Order of two Bloch levels at k = (1/2, 1/2, 0) in a body-centred tetragonal lattice with space group I4

A particle in the infinite continuum has H = −∇² + V, with

V = 0.3 C₁ + 0.2 C₂
C₁ = cos x cos z + cos y cos z
C₂ = cos(2x − y) sin z + cos(x + 2y) sin z

The coordinates are the phases bᵢ·r of the conventional cell's reciprocal basis, so ∇² = ∂x² + ∂y² + 1.5∂z², with energies in units of ħ²b₁²/2m. Reciprocal vectors G = (h, j, l) have integer entries with h + j + l even, and |G|² = h² + j² + 1.5l².

At Bloch vector k = (1/2, 1/2, 0), sector A is even under (x, y, z) → (−x, −y, z). Sector B is odd under (−x, −y, z). Bound their lowest levels, E_A and E_B, and Δ = E_B − E_A.

Bounds are rounded outwards (lower ones down, upper ones up). Percentages and bounds on Δ come from the printed numbers.

Term by term V ≥ −(0.3×2 + 0.2×2) = −1, and subdividing the cell proves V ≥ v = −0.722.

Sector A has symmetrized waves of kinetic energy 0.5, 2, 2, …, of which 17 are needed.

function | kinetic energy t | mean square
f₁ = cos(x/2 + y/2) | 0.5 | 1/2
f₂ = cos(x/2 − y/2) cos z | 2 | 1/4
f₃ = cos(3x/2 − y/2) | 2.5 | 1/2
f₄ = cos(x/2 − 3y/2) | 2.5 | 1/2
f₅ = cos(3x/2 + y/2) cos z | 4 | 1/4
f₆ = cos(x/2 + 3y/2) cos z | 4 | 1/4
f₇ = cos(x/2 + 3y/2) sin z | 4 | 1/4
f₈ = cos(3x/2 − 3y/2) sin z | 6 | 1/4
f₉ = cos(x/2 + y/2) cos 2z | 6.5 | 1/4
f₁₀ = cos(5x/2 − y/2) sin z | 8 | 1/4
f₁₁ = cos(3x/2 − y/2) cos 2z | 8.5 | 1/4
f₁₂ = cos(3x/2 − y/2) sin 2z | 8.5 | 1/4
f₁₃ = cos(x/2 − 3y/2) cos 2z | 8.5 | 1/4
f₁₄ = cos(3x/2 + 5y/2) sin z | 10 | 1/4
f₁₅ = cos(3x/2 + 3y/2) sin 2z | 10.5 | 1/4
f₁₆ = cos(x/2 + 5y/2) sin 2z | 12.5 | 1/4
f₁₇ = cos(5x/2 − 3y/2) sin 2z | 14.5 | 1/4

C₁f₁ = f₂ + (1/2) f₅ + (1/2) f₆
C₂f₁ = (1/2) f₇ + (1/2) f₈ + (1/2) f₁₀ + (1/2) f₁₄
Vf₁ = 0.3 f₂ + 0.15 f₅ + 0.15 f₆ + 0.1 f₇ + 0.1 f₈ + 0.1 f₁₀ + 0.1 f₁₄
C₁f₂ = (1/2) f₁ + (1/4) f₃ + (1/4) f₄ + (1/2) f₉ + (1/4) f₁₁ + (1/4) f₁₃
C₂f₂ = (1/4) f₁₂ + (1/4) f₁₅ + (1/4) f₁₆ + (1/4) f₁₇
Vf₂ = 0.15 f₁ + 0.075 f₃ + 0.075 f₄ + 0.15 f₉ + 0.075 f₁₁ + 0.05 f₁₂ + 0.075 f₁₃ + 0.05 f₁₅ + 0.05 f₁₆ + 0.05 f₁₇

So f₁ has energy θ = 0.5, and squared couplings (after normalization) w₂ = 0.3²/2 = 0.045, w₅ = 0.15²/2 = 0.01125, w₆ = 0.15²/2 = 0.01125, w₇ = 0.1²/2 = 0.005, w₈ = 0.1²/2 = 0.005, w₁₀ = 0.1²/2 = 0.005 and w₁₄ = 0.1²/2 = 0.005. Orthogonal to f₁ and f₂, H ≥ t + v ≥ 2 − 0.722 = 1.278. So E = 0.4582 is a lower bound if the Schur complement of H − E on f₁ and f₂ is nonnegative. Each other function lowers that by at most the product of its couplings over t + v − E, which leaves 1/2 × [[a, b], [b, c]], with
a = 0.0418 − 0.0275/2.8198 − 0.005/4.8198 − 0.005/6.8198 − 0.005/8.8198 ≥ 0.02971
c = 0.7709 − 0.01125/1.3198 − 0.01125/5.3198 − 0.006875/7.3198 − 0.00125/9.3198 − 0.00125/11.3198 − 0.00125/13.3198 ≥ 0.75898
b = 0.15
As a > 0 and ac ≥ b², E_A ≥ 0.4582. From above, f₁ + u f₂ has energy (0.5 + 0.3 u + u²)/(1 + 0.5 u²), and u = −0.2 gives E_A ≤ 0.4706.

Sector B starts at t = 0.5, 2, 2, …, of which 16 are needed.

function | t | mean square
g₁ = sin(x/2 + y/2) | 0.5 | 1/2
g₂ = sin(3x/2 − y/2) | 2.5 | 1/2
g₃ = sin(3x/2 + y/2) cos z | 4 | 1/4
g₄ = sin(x/2 + 3y/2) sin z | 4 | 1/4
g₅ = sin(x/2 + 3y/2) cos z | 4 | 1/4
g₆ = sin(3x/2 + 3y/2) | 4.5 | 1/2
g₇ = sin(3x/2 − 3y/2) sin z | 6 | 1/4
g₈ = sin(5x/2 + y/2) | 6.5 | 1/2
g₉ = sin(x/2 + y/2) cos 2z | 6.5 | 1/4
g₁₀ = sin(5x/2 − y/2) sin z | 8 | 1/4
g₁₁ = sin(3x/2 − y/2) cos 2z | 8.5 | 1/4
g₁₂ = sin(3x/2 + 5y/2) sin z | 10 | 1/4
g₁₃ = sin(3x/2 + 3y/2) cos 2z | 10.5 | 1/4
g₁₄ = sin(5x/2 + y/2) cos 2z | 12.5 | 1/4
g₁₅ = sin(7x/2 − y/2) sin 2z | 18.5 | 1/4
g₁₆ = sin(5x/2 + 5y/2) sin 2z | 18.5 | 1/4

C₁g₁ = (1/2) g₃ + (1/2) g₅
C₂g₁ = −(1/2) g₄ − (1/2) g₇ + (1/2) g₁₀ + (1/2) g₁₂
Vg₁ = 0.15 g₃ − 0.1 g₄ + 0.15 g₅ − 0.1 g₇ + 0.1 g₁₀ + 0.1 g₁₂
C₁g₃ = (1/4) g₁ + (1/4) g₂ + (1/4) g₆ + (1/4) g₈ + (1/4) g₉ + (1/4) g₁₁ + (1/4) g₁₃ + (1/4) g₁₄
C₂g₃ = (1/4) g₁₅ + (1/4) g₁₆
Vg₃ = 0.075 g₁ + 0.075 g₂ + 0.075 g₆ + 0.075 g₈ + 0.075 g₉ + 0.075 g₁₁ + 0.075 g₁₃ + 0.075 g₁₄ + 0.05 g₁₅ + 0.05 g₁₆

Here θ = 0.5, and w₃ = 0.15²/2 = 0.01125, w₄ = 0.1²/2 = 0.005, w₅ = 0.15²/2 = 0.01125, w₇ = 0.1²/2 = 0.005, w₁₀ = 0.1²/2 = 0.005 and w₁₂ = 0.1²/2 = 0.005. Keeping g₁ and g₃, with E = 0.4886 below 2 − 0.722:
a = 0.0114 − 0.01625/2.7894 − 0.005/4.7894 − 0.005/6.7894 − 0.005/8.7894 ≥ 0.00322
c = 1.7557 − 0.005625/1.2894 − 0.005625/3.2894 − 0.0084375/5.2894 − 0.0028125/7.2894 − 0.0028125/9.2894 − 0.0028125/11.2894 − 0.0025/17.2894 ≥ 1.74694
b = 0.075
As a > 0 and ac ≥ b², E_B ≥ 0.4886. From above, g₁ + u g₃ has energy (0.5 + 0.15 u + 2 u²)/(1 + 0.5 u²), and u = −0.043 gives E_B ≤ 0.4968.

So far 0.018 ≤ Δ ≤ 0.0386, which already puts A lower. Now let P project on a sector's n functions of least kinetic energy, listed above or not. Ritz's upper bound ignores the rest. Schur's lower bound keeps the couplings to them, but lowers V to −0.722 among them. Aronszajn's lowers W = V + 0.722 ≥ 0 to WP(PWP)⁻¹PW, and also bounds the second level, which Temple's inequality needs.

sector | n | Ritz (upper) | Schur | Aronszajn | Temple | (upper − best lower)/splitting | time
A | 1 | 0.500 | 0.434 | 0.439 | 0.387 | 206% | 4 ms
A | 3 | 0.471 | 0.458 | 0.458 | 0.436 | 44% | 25 ms
A | 9 | 0.4627 | 0.4601 | 0.4601 | 0.4519 | 8.8% | 17 ms
A | 20 | 0.46100 | 0.46036 | 0.46036 | 0.45729 | 2.2% | 31 ms
A | 47 | 0.4604188 | 0.4604113 | 0.4604113 | 0.4603495 | 0.025% | 31 ms
A | 106 | 0.46041174 | 0.46041170 | 0.46041170 | 0.46041126 | 0.00014% | 78 ms
B | 1 | 0.500 | 0.487 | 0.487 | 0.445 | 44% | 5 ms
B | 3 | 0.500 | 0.487 | 0.487 | 0.465 | 44% | 4 ms
B | 9 | 0.4922 | 0.4897 | 0.4897 | 0.4817 | 8.4% | 5 ms
B | 20 | 0.49057 | 0.48998 | 0.48999 | 0.48708 | 2.0% | 7 ms
B | 47 | 0.4900352 | 0.4900331 | 0.4900331 | 0.4900142 | 0.0071% | 12 ms
B | 106 | 0.49003331 | 0.49003327 | 0.49003327 | 0.49003285 | 0.00014% | 34 ms

Hence 0.02962153 ≤ Δ ≤ 0.02962161, and A is lower. Among all the levels at this k (uncertified), E_A is band 1 and E_B is band 2.

First-order perturbation theory gives Δ = 0, missing the splitting. Second order gives 0.5 − 0.045/1.5 − 0.0275/3.5 − 0.005/5.5 − 0.005/7.5 − 0.005/9.5 ≈ 0.4600408 for A, which is provably too low, by about 1.3% of |Δ|. For B it gives 0.5 − 0.0275/3.5 − 0.005/5.5 − 0.005/7.5 − 0.005/9.5 ≈ 0.4900408, which is provably too high, by about 0.025% of |Δ|.

Against E_B ≈ 0.490033, at n = 9 the Ritz value, 0.492151, is 0.002118 too high and the Schur bound, 0.489779, is 0.000254 too low. The omitted part of the state has mean kinetic energy 7.3 and mean potential −0.004 (uncertified), where the bound assumes −0.722. Giving every omitted function the least of their kinetic energies, 4.5, makes the Schur bound 0.487556, which multiplies its error by 9.8. Using the floor −1 instead makes the Schur bound 0.489663, which multiplies its error by 1.5.